Classical Heisenberg spins on the spinel cation lattice, with J₁, J₂, J₃, J₄ and J₅′

The infinite spinel cation lattice has sites (1,1,−3), (3,−1,−1) of type A and (0,0,0), (2,2,0), (2,0,2), (0,2,2) of type B, repeated with periods (4,4,0), (4,0,4) and (0,4,4), with metric R² = x² + y² + z². Each site has a classical unit vector S in three dimensions, and H = Σ J Sᵢ·Sⱼ, counting each pair once, with couplings labelled by symmetry class.

class | R² | example | pairs per site
1 | 8 | (0,0,0) to (2,2,0), B–B | 2
2 | 11 | (−3,1,1) to (0,0,0), A–B | 4
3 | 12 | (−1,3,−1) to (−3,1,1), A–A | 2/3
4 | 24 | (0,0,0) to (4,−2,2), B–B | 4
5′ | 27 | (3,3,3) to (0,0,0), A–B, Δz = ±3 | 4/3

Bound the ground-state energy per site, E₀, for (J₁, J₂, J₃, J₄, J₅′) = (4, 3, 2, −1, 4), (−4, 1, 1, 1, 1), (10, 7, 5, 1, 3) and (5, 1, 3, −1, 1).

Decimal bounds are rounded outwards (lower ones down, upper ones up). Gaps come from the printed bounds.

The Luttinger–Tisza method relaxes |S| = 1 on every site to ⟨|S|²⟩ = 1 on average. The energy is then a quadratic form in Fourier modes, so E₀ ≥ min λ(k), where λ is the lowest eigenvalue of Λ = ½ Σ J e^(ik·r), summed over the separations r from one sublattice to another. Here k·r = ux + vy + wz, and the sublattices are those of (1,1,−3), (3,−1,−1), (0,0,0), (0,2,2), (2,0,2) and (2,2,0). The nonzero upper entries are
Λ₁₂ = 2J₃(cos 2u cos 2v cos 2w + i sin 2u sin 2v sin 2w)
Λ₁₃ = (1/2)J₂(e^(i(3u−v−w)) + e^(i(−u+3v−w)) + e^(i(−u−v+3w))) + (1/2)J₅′ e^(i(3u+3v+3w))
Λ₁₄ = (1/2)J₂(e^(i(3u+v+w)) + e^(i(−u+v−3w)) + e^(i(−u−3v+w))) + (1/2)J₅′ e^(i(3u−3v−3w))
Λ₁₅ = (1/2)J₂(e^(i(u+3v+w)) + e^(i(u−v−3w)) + e^(i(−3u−v+w))) + (1/2)J₅′ e^(i(−3u+3v−3w))
Λ₁₆ = (1/2)J₂(e^(i(u+v+3w)) + e^(i(u−3v−w)) + e^(i(−3u+v−w))) + (1/2)J₅′ e^(i(−3u−3v+3w))
Λ₂₃ = (1/2)J₂(e^(i(u+v−3w)) + e^(i(u−3v+w)) + e^(i(−3u+v+w))) + (1/2)J₅′ e^(i(−3u−3v−3w))
Λ₂₄ = (1/2)J₂(e^(i(u+3v−w)) + e^(i(u−v+3w)) + e^(i(−3u−v−w))) + (1/2)J₅′ e^(i(−3u+3v+3w))
Λ₂₅ = (1/2)J₂(e^(i(3u+v−w)) + e^(i(−u+v+3w)) + e^(i(−u−3v−w))) + (1/2)J₅′ e^(i(3u−3v+3w))
Λ₂₆ = (1/2)J₂(e^(i(3u−v+w)) + e^(i(−u+3v+w)) + e^(i(−u−v−3w))) + (1/2)J₅′ e^(i(3u+3v−3w))
Λ₃₄ = J₁ cos(2v+2w) + J₄(cos(4u+2v−2w) + cos(4u−2v+2w))
Λ₃₅ = J₁ cos(2u+2w) + J₄(cos(2u+4v−2w) + cos(2u−4v−2w))
Λ₃₆ = J₁ cos(2u+2v) + J₄(cos(2u−2v+4w) + cos(2u−2v−4w))
Λ₄₅ = J₁ cos(2u−2v) + J₄(cos(2u+2v+4w) + cos(2u+2v−4w))
Λ₄₆ = J₁ cos(2u−2w) + J₄(cos(2u+4v+2w) + cos(2u−4v+2w))
Λ₅₆ = J₁ cos(2v−2w) + J₄(cos(4u+2v+2w) + cos(4u−2v−2w))

Symmetric points of the zone, with some exact eigenvalues, are:
k₁ = (0°, 0°, 0°): −J₁ − 2J₄ (×3), −2J₃, and two more
k₂ = (45°, 0°, 0°): 2J₄ − J₁ (×2), and four more
k₃ = (45°, 22.5°, 0°): J₁ − 2J₄ (×2), and four more
k₄ = (22.5°, 22.5°, 22.5°): −J₁ (×2), and four more

For (4, 3, 2, −1, 4), in terms of each class's mean C = ⟨Sᵢ·Sⱼ⟩, the energy per site is E = 8C₁ + 12C₂ + (4/3)C₃ − 4C₄ + (16/3)C₅′ ≥ −92/3. A squared sum of the spins a, b, c, … of a cluster is never negative, and averaging it over the cluster's symmetry images constrains these means. Brackets give the classes of its pairs. Elaborate squares can do better than simple ones, but are listed only where they match the best bound from λ.
On the 5-site cluster a (3,−1,−1), b (0,0,0), c (2,2,0), d (2,0,2), e (0,2,2) [bc, bd, be, cd, ce, de in class 1; ab, ac, ad in 2; ae in 5′], ⟨|4a + b + c + d + e|²⟩ = 20 + 12C₁ + 24C₂ + 8C₅′, so L₁ = 5 + 3C₁ + 6C₂ + 2C₅′ ≥ 0.
On the 5-site cluster a (−3,−3,−3), b (1,1,−3), c (0,0,0), d (1,−3,1), e (−3,1,1) [bc, cd, ce in 2; ac in 5′; ab, ad, ae, bd, be, de in a further class 6, with R² = 32], ⟨|4a − b + c − d − e|²⟩ = 20 − 6C₂ + 8C₅′ − 18C₆, so 10 − 3C₂ + 4C₅′ − 9C₆ ≥ 0. On a (3,−1,−1), b (−1,3,−1), c (0,0,0), d (2,2,0), e (2,0,2), f (0,2,2) [cd, ce, cf, de, df, ef in 1; ac, ad, ae, bc, bd, bf in 2; af, be in 5′; ab in 6], ⟨|2a + 2b + c + d + e + f|²⟩ = 12 + 12C₁ + 24C₂ + 8C₅′ + 8C₆, so 3 + 3C₁ + 6C₂ + 2C₅′ + 2C₆ ≥ 0. Adding these two with weights 2 and 9 cancels C₆ and leaves L₂ = 47 + 27C₁ + 48C₂ + 26C₅′ ≥ 0.
On the tetrahedron a (−2,−2,0), b (−4,4,0), c (−6,0,2), d (0,2,2) [ac, ad, bc, bd in 4; ab, cd in a further class 7, with R² = 40], ⟨|a + b − c − d|²⟩ = 4 − 8C₄ + 4C₇, so 1 − 2C₄ + C₇ ≥ 0. On a (4,−4,0), b (6,−2,0), c (0,0,0), d (2,2,0), e (4,−2,2), f (2,0,2) [ab, ae, be, cd, cf, df, ef in 1; af, bf, ce, de in 4; ac, bd in a further class 6′, with R² = 32; ad, bc in 7], ⟨|c + d + f − a − b − e|²⟩ = 6 + 10C₁ − 8C₄ − 4C₆′ − 4C₇, so 3 + 5C₁ − 4C₄ − 2C₆′ − 2C₇ ≥ 0. On a (−1,3,−1), b (0,0,0), c (2,2,0), d (−3,1,1), e (2,0,2), f (0,2,2) [bc, be, bf, ce, cf, ef in 1; ab, ac, af, bd, df in 2; ad in 3; cd, de in a further class 5, with R² = 27; ae in 5′], ⟨|2a + b + c + 2d + e + f|²⟩ = 12 + 12C₁ + 20C₂ + 8C₃ + 4C₅′ + 8C₅, so 3 + 3C₁ + 5C₂ + 2C₃ + C₅′ + 2C₅ ≥ 0. On a (−2,0,−2), b (2,4,−2), c (3,−1,−1), d (0,0,0), e (2,2,0), f (0,2,2) [ad, be, de, df, ef in 1; cd, ce in 2; ae, af, bd, bf in 4; ac, bc in 5; cf in 5′; ab in 6′], ⟨|2c + d + e + 2f − a − b|²⟩ = 12 + 6C₁ + 8C₂ − 12C₄ + 8C₅′ − 8C₅ + 2C₆′, so 6 + 3C₁ + 4C₂ − 6C₄ + 4C₅′ − 4C₅ + C₆′ ≥ 0. Adding these four with weights 2, 1, 4 and 2 cancels C₅, C₆′ and C₇ and leaves L₃ = 29 + 23C₁ + 28C₂ + 8C₃ − 20C₄ + 12C₅′ ≥ 0. So E + 12 = (8/15)L₁ + (1/15)L₂ + (1/5)L₃ + (4/15)(1 − C₃) + (2/15)(1 + C₅′) ≥ 0.
In floating point, λ = −13.4120, −6, −6.1623, −6.9247 at the symmetric points. The least found is −13.4120, at k₁. That is weaker than the bound so far. The eigenvector at (0°, 0°, 0°) would need |S|² = (1.58, 1.58, 0.71, 0.71, 0.71, 0.71) on the sublattices.
Lyons and Kaplan fix ⟨|S|²⟩ on each type of site, so a shift of Λ’s diagonal that sums to zero costs unit spins nothing. Adding 10 on A and −5 on B lifts the least λ to −12, at k₁.
Collinear spins at azimuth k·r + φ on the site at r (one φ for each sublattice), with k = (0°, 0°, 0°), φ = (0°, 0°, 180°, 180°, 180°, 180°), all at polar angle 90° (as whenever none is given), have C = (1, −1, 1, 1, −1) and E = −12. So E₀ = −12. Relative to the size of the upper bound, the gaps were 156% (bonds) and 0 (squares).

For (−4, 1, 1, 1, 1), E = −8C₁ + 4C₂ + (2/3)C₃ + 4C₄ + (4/3)C₅′ ≥ −18.
On a (−2,−2,0), b (0,0,0), c (−3,1,1), d (0,2,2), e (−1,−1,3) [ab, bd in 1; ac, ae, bc, be, cd, de in 2; ce in 3; ad in 4], ⟨|2a − 2b + c + 2d + e|²⟩ = 14 − 16C₁ + 8C₂ + 2C₃ + 8C₄, so L₄ = 7 − 8C₁ + 4C₂ + C₃ + 4C₄ ≥ 0. So E + 26/3 = L₄ + (1/3)(1 − C₃) + (4/3)(1 + C₅′) ≥ 0.
Here λ = −8.9282, −6, −6, −8.7720 at the symmetric points. The least found is −8.9282, at k₁. That is weaker than the bound so far. The eigenvector at (0°, 0°, 0°) would need |S|² = (0.634, 0.634, 1.183, 1.183, 1.183, 1.183) on the sublattices.
Adding −8/3 on A and 4/3 on B lifts the least λ to −26/3, at k₁.
Collinear spins with k = (0°, 0°, 0°), φ = (0°, 0°, 180°, 180°, 180°, 180°) have C = (1, −1, 1, 1, −1) and E = −26/3. So E₀ = −26/3. The gaps were 108% (bonds) and 0 (squares).

For (10, 7, 5, 1, 3), E = 20C₁ + 28C₂ + (10/3)C₃ + 4C₄ + 4C₅′ ≥ −178/3.
On the sites of L₁, L₅ = ⟨|a + b + c + d + e|²⟩ = 5 + 12C₁ + 6C₂ + 2C₅′ ≥ 0.
On the sites of L₁, ⟨|2a + b + c + d + e|²⟩ = 8 + 12C₁ + 12C₂ + 4C₅′, so L₆ = 2 + 3C₁ + 3C₂ + C₅′ ≥ 0.
On the sites of L₄, L₇ = ⟨|a + b + c + d + e|²⟩ = 5 + 4C₁ + 12C₂ + 2C₃ + 2C₄ ≥ 0.
On a (−4,2,−2), b (−1,3,−1), c (0,0,0), d (−3,1,1), e (−2,4,2) [ab, ad, bc, be, cd, de in 2; bd in 3; ac, ae, ce in 4], L₈ = ⟨|a + b + c + d + e|²⟩ = 5 + 12C₂ + 2C₃ + 6C₄ ≥ 0. So E + 16 = L₅ + (2/3)L₆ + (3/2)L₇ + (1/6)L₈ + (4/3)(1 + C₅′) ≥ 0.
Here λ = −13.3456, −8, −9.6569, −10.4711 at the symmetric points. The least found is −14.3601, at k = (9.1°, 9.1°, 9.1°). A grid of N steps along each reciprocal period misses at most B(2π/N)²/8, where B sums bounds on Λ's second derivatives in those phases. With B = 315/8, the grids N = 8, 64, 8192 (refined only where needed, in interval arithmetic) have the least λ = −14.2603, −14.3601, −14.36006, and so prove E₀ ≥ −17.3, −14.408, −14.3601, in 10 s. The eigenvector there would need |S|² in about the ratio 0.53 : 0.53 : 1 : 0.06 : 0.06 : 0.06 on the sublattices.
Adding 49/25 on A and −49/50 on B lifts the least λ to −14.1538, at k = (8.4°, 8.4°, 8.4°). With B = 315/8, the grid N = 8192 has the least λ = −14.1538, and so proves E₀ ≥ −14.1539, in 10 s. The eigenvector there would need |S|² in about the ratio 0.30 : 0.30 : 1 : 0.06 : 0.06 : 0.06 on the sublattices.
Coplanar spins with k = (13.1°, 0°, 0°), φ = (0°, 180°, 90°, 90°, −90°, −90°) have C = (−0.264839, −0.060026, −0.897258, −0.394791, −0.633381) and E ≤ −14.0810. So −14.1539 ≤ E₀ ≤ −14.0810. The gaps were 321% (bonds), 14% (squares), 2.0% (Luttinger–Tisza) and 0.52% (Lyons–Kaplan).

For (5, 1, 3, −1, 1), E = 10C₁ + 4C₂ + 2C₃ − 4C₄ + (4/3)C₅′ ≥ −64/3.
On the regular tetrahedron a (0,0,0), b (2,2,0), c (2,0,2), d (0,2,2) [all pairs in class 1], ⟨|a + b + c + d|²⟩ = 4 + 12C₁, so L₉ = 1 + 3C₁ ≥ 0.
On a (0,−2,−2), b (6,−2,0), c (0,0,0), d (2,2,0), e (4,−2,2), f (2,0,2) [ac, be, cd, cf, df, ef in 1; ad, af, bf, ce, de in 4; ae, bd in 6′; ab, bc in 7], ⟨|c + d + f − a − b − e|²⟩ = 6 + 4C₁ − 10C₄, so L₁₀ = 3 + 2C₁ − 5C₄ ≥ 0.
On a (−1,3,−1), b (−2,−2,0), c (0,0,0), d (−3,1,1), e (2,0,2), f (0,2,2) [bc, ce, cf, ef in 1; ac, af, bd, cd, df in 2; ad in 3; be, bf in 4; ab, de in 5; ae in 5′], ⟨|a − b + c + d + e + f|²⟩ = 6 + 4C₁ + 6C₂ + 2C₃ − 4C₄ + 2C₅′, so L₁₁ = 3 + 2C₁ + 3C₂ + C₃ − 2C₄ + C₅′ ≥ 0. So E + 116/15 = (34/15)L₉ + (4/15)L₁₀ + (4/3)L₁₁ + (2/3)(1 + C₃) ≥ 0.
Here λ = −6, −7, −7, −5 at the symmetric points. The least found is −7.2958, at k = (33.2°, 33.2°, 0°). With B = 315/16, the grids N = 8, 64, 8192 have the least λ = −7.2937, −7.2946, −7.29578, and so prove E₀ ≥ −8.9, −7.319, −7.2958, in 10 s. The eigenvector there would need |S|² in about the ratio 0.000005 : 0.000005 : 1 : 0.14 : 0.14 : 1 on the sublattices.
Adding −43/50 on A and 43/100 on B lifts the least λ to −6.8658, at k = (33.2°, 33.2°, 0°). With B = 315/16, the grid N = 8192 has the least λ = −6.86579, and so proves E₀ ≥ −6.8658, in 10 s. The eigenvector there would need |S|² in about the ratio 0.000007 : 0.000007 : 1 : 0.14 : 0.14 : 1 on the sublattices.
Coplanar spins with k = (40.6°, 20.1°, −20.1°), φ = (0°, −103.1°, 82.9°, 174°, −51.5°, 128.5°) have C = (−0.32878, −0.00957, −0.42123, 0.20904, −0.06848) and E ≤ −5.0960. Noncoplanar spins with k = (0°, 0°, −45°), φ = (0°, 0°, 180°, 0°, 180°, 0°) and polar angles (180°, 0°, 90°, 90°, 90°, 90°) have C = (−1/3, 0, −1, 1/3, 0) and E = −20/3. So −6.8658 ≤ E₀ ≤ −20/3. The gaps were 220% (bonds), 16% (squares), 9.4% (Luttinger–Tisza) and 3.0% (Lyons–Kaplan).